Replacing the long-range repulsion in a C₁₁H₁₁ radical with one square by a short-range lower bound

The molecule is C₁₁H₁₁, with the SMILES [CH2]C(=C)C=C1C(=C)C(=C)C1=C. Its 11 carbons, numbered in that order, have one π orbital each, and the 11 bonds are 1–2–3, 4–5–6–7, 8–9, 10–11, 2–4, 5–10, 6–8 and 8–10. The Hamiltonian is H = −t Σ hᵢⱼ + U Σ nᵢ↑nᵢ↓ + Σ Vᵢⱼ(nᵢ − 1)(nⱼ − 1), where hᵢⱼ = Σσ (c†ᵢσ cⱼσ + h.c.) hops along a bond. Here t = 2.4 eV and U = 8 eV. The geometry is idealized as flat, with bonds of 1.4 Å, regular rings, radial bonds from the rings and 120° angles in the chains; 1–2–4–5 and 2–4–5–10 are trans. The last sum has each pair of atoms once. At r Å apart, Vᵢⱼ is the screened form U/(2√(1 + 0.6117r²)) rounded to 0.01 eV, which at the shortest distances gives 2.70 eV at 1.40 Å, 2.17 eV at 1.98 Å and 1.89 eV at 2.39 Å.

E₀ is the lowest energy of this finite Pariser–Parr–Pople model with 11 π electrons. How much of the repulsion can a short-range model keep, while staying below it as an operator?

Bounds are rounded outwards (lower ones down, upper ones up), and the uniform repulsion W is rounded down. Errors come from the printed numbers.

Up to one-body terms the repulsion is ½Σᵢⱼ Vᵢⱼnᵢnⱼ, with Vᵢᵢ = U. Some of its rows are:
atom 1: 8.00, 2.70, 1.87, 1.87, 1.31, 1.09, 1.06, 0.89, 0.72, 0.99, 0.87
atom 2: 2.70, 8.00, 2.70, 2.70, 1.87, 1.53, 1.44, 1.15, 0.89, 1.28, 1.04
atom 3: 1.87, 2.70, 8.00, 1.87, 1.66, 1.67, 1.89, 1.18, 0.93, 1.17, 0.93
atom 4: 1.87, 2.70, 1.87, 8.00, 2.70, 1.77, 1.42, 1.42, 1.03, 1.77, 1.42
atom 5: 1.31, 1.87, 1.66, 2.70, 8.00, 2.70, 1.77, 2.17, 1.42, 2.70, 1.77
atom 6: 1.09, 1.53, 1.67, 1.77, 2.70, 8.00, 2.70, 2.70, 1.77, 2.17, 1.42

Put xᵢ = nᵢ − 1, so that Σxᵢ = 0; all eigenvalues below are on such neutral vectors. If V − W is positive semidefinite on them, dropping ½x·(V − W)x can only lower the energy. This is Onsager's argument, and it leaves the repulsion W and a one-body potential. The simpler model's ground state, tried in the full H, also gives an upper bound. A uniform on-site W can be as large as V's least eigenvalue, 4.549 eV, whose charge pattern is (0.04, −0.18, 0.09, 0.26, −0.48, 0.45, −0.17, −0.43, 0.15, 0.44, −0.16). With W = 4.54 eV, the dropped term's mean in H's numerical ground state is spread over V's eigenvectors as follows.

eigenvalue v | ⟨x²⟩ along it | ½(v − 4.54)⟨x²⟩
4.549 | 0.5555 | 0.002
4.777 | 0.5030 | 0.060
4.993 | 0.5002 | 0.113
5.063 | 0.4636 | 0.121
5.645 | 0.3677 | 0.203
5.921 | 0.2195 | 0.152
6.472 | 0.2074 | 0.200
7.197 | 0.1558 | 0.207
7.931 | 0.1126 | 0.191
10.582 | 0.0566 | 0.171

A small semidefinite program then chooses, for each of three ranges, a W that is positive semidefinite on neutral vectors and makes that mean nearly least, and V − W ⪰ 0 is checked exactly after rounding. The longest-ranged W is not shown. The table has each entry where some W isn't 0.

atom or pair | V | W on-site | W up to one bond
1 | 8.00 | 6.18 | 5.91
2 | 8.00 | 4.10 | 5.91
3 | 8.00 | 5.49 | 5.61
4 | 8.00 | 5.09 | 5.53
5 | 8.00 | 4.11 | 4.79
6 | 8.00 | 4.62 | 5.44
7 | 8.00 | 4.85 | 5.86
8 | 8.00 | 3.98 | 5.17
9 | 8.00 | 5.83 | 5.96
10 | 8.00 | 4.46 | 5.50
11 | 8.00 | 5.28 | 6.42
1–2 | 2.70 | 0 | 0.76
2–3 | 2.70 | 0 | 0.71
2–4 | 2.70 | 0 | 0.56
4–5 | 2.70 | 0 | 0.25
5–6 | 2.70 | 0 | 0.22
5–10 | 2.70 | 0 | 0.21
6–7 | 2.70 | 0 | 0.66
6–8 | 2.70 | 0 | 0.30
8–9 | 2.70 | 0 | 0.42
8–10 | 2.70 | 0 | 0.30
10–11 | 2.70 | 0 | 0.86

Each interacting model's energy is certified by Barta's inequality in Lieb's cone of spin-reflection-positive states, in about 0.7 s. The best determinant found gives −17.687 eV, which is 1.921 eV above the last row's upper bound. Errors are measured from that bound, as shares of this correlation energy.

W | largest eigenvalue of V − W | dropped term's mean in H's state | Σ⟨nᵢ↑nᵢ↓⟩ in the simpler model | E₀ ≥ | E₀ ≤ | lower bound's error
none (Hartree) | 10.58 | 8.553 | 2.62 | −31.016 | −16.531 | 594%
uniform on-site | 6.04 | 1.420 | 1.74 | −21.146 | −19.477 | 80%
on-site | 5.70 | 1.038 | 1.68 | −20.722 | −19.525 | 58%
up to one bond | 3.93 | 0.490 | 1.63 | −20.119 | −19.586 | 27%
up to two bonds | 1.98 | 0.236 | 1.60 | −19.851 | −19.601 | 13%
all of V | 0.00 | 0.000 | 1.57 | −19.609 | −19.608 | –

Cutting V off in the fluctuations x, while keeping the one-body potential, isn't safe. Taking U alone or U and the bonds' Vᵢⱼ as W leaves least eigenvalues of −3.45 and −3.95 eV in V − W, and gives energies of about −16.095 and −19.448 eV, both above E₀.